Frustrating spins 1 and 2 on a singly bridged pair of triangles

Sites 1, 3, 5, 6 have spin s = 2; sites 2, 4 have spin s = 1. H = Σ J Sᵢ·Sⱼ over 7 bonds:
J = 2 on 3–4
J = 1 on 1–2, 1–3, 4–5, 4–6
J = x on 2–3, 5–6
As x rises from 0, bound the first point x* at which the ground state's total spin changes.

Bounds are rounded outwards (lower ones down, upper ones up), and the intercepts and slopes of the states' lines are rounded up. Percentages come from the printed bounds.

Write H = A + xB. For x ≤ 0, Lieb–Mattis applies to the sublattices {1,4} and {2,3,5,6}, of spins 2 + 1 = 3 and 1 + 3×2 = 7, so S = 4. Let E be the lowest energy with S = 4, and F that of the other 10 sectors. Certified diagonalization (<0.1 s) gives, at x = 0:
S | multiplets | energy ≥ | slope ⟨B⟩ ≤
0 | 33 | −13.708 | −4.167
1 | 90 | −14.369 | −3.138
2 | 126 | −15.186 | −1.114
3 | 135 | −16.063 | 1.903
4 | 121 | −16.972 | 5.915
5 | 92 | −15.132 | 5.899
6 | 60 | −12.439 | 5.885
7 | 33 | −8.768 | 5.853
The 3 sectors left out have energy ≥ −4.015.

Split B into solvable pieces:
  S₂·S₃ ≥ −1×(2 + 1) = −3
  S₅·S₆ ≥ −2×(2 + 1) = −6
So B ≥ −3 − 6 = −9. By Weyl, F ≥ −16.063 − 9x while E's state at x = 0 gives E ≤ −16.971 + 5.915x, so x* ≥ 0.908/14.915 ≥ 0.0608.

E and F are concave, so they lie above their chords and below their states' lines ⟨A⟩ + x⟨B⟩. The spin holds while one of E's lines is under F's chords, and has changed once one of F's lines is under E's chords. A coarse scan first finds the spin changed at x = 0.5, so start there.
x = 0.5: E ≥ −14.025 with line −16.957 + 5.866x, and F ≥ −15.954 (S = 1) with line −14.347 − 3.213x.
  −16.971 + 5.915x minus F's chord is −0.908 at 0 and 1.9405 at 0.5, so x* ≥ 0.5×0.908/2.8485 ≥ 0.159.
  S = 3's line from x = 0, −16.062 + 1.903x, minus E's chord is 0.91 at 0 and −1.0855 at 0.5, so x* ≤ 0.5×0.91/1.9955 ≤ 0.229.
x = 0.2: E ≥ −15.791 with line −16.97 + 5.9x, and F ≥ −15.684 (S = 3) with line −16.06 + 1.887x.
  [0, 0.2] is safe: at worst, at 0.2, −15.790 < −15.684.
  −16.97 + 5.9x minus F's chord is −0.106 at 0.2 and 1.934 at 0.5, so x* ≥ 0.2 + 0.3×0.106/2.04 ≥ 0.215.
  −16.06 + 1.887x minus E's chord is 0.1084 at 0.2 and −1.0915 at 0.5, so x* ≤ 0.2 + 0.3×0.1084/1.1999 ≤ 0.228.
x = 0.23: E ≥ −15.6133 with line −16.9696 + 5.8973x, and F ≥ −15.6265 (S = 3) with line −16.0597 + 1.884x.
  −16.9696 + 5.8973x minus F's chord is −0.10614 at 0.2 and 0.013279 at 0.23, so x* ≥ 0.2 + 0.03×0.10614/0.119419 ≥ 0.2266.
  −16.0597 + 1.884x minus E's chord is 0.1081 at 0.2 and −0.01308 at 0.23, so x* ≤ 0.2 + 0.03×0.1081/0.12118 ≤ 0.2268.

So 0.2266 ≤ x* ≤ 0.2268. The width is 0.088% of the lower end, and Weyl's bound reached 27% of that end. To first order in x, S = 3 would cross at (−16.063 + 16.972)/(5.915 − 1.903) ≈ 0.227. Classical spins start to cant near 0.250. Further diagonalization finds a ground state with S = 3 at x = 0.228; S = 1 at x = 0.5; S = 0 at x = 1; S = 1 at x = 1.5; S = 2 at x = 2, 3, 5 and 10.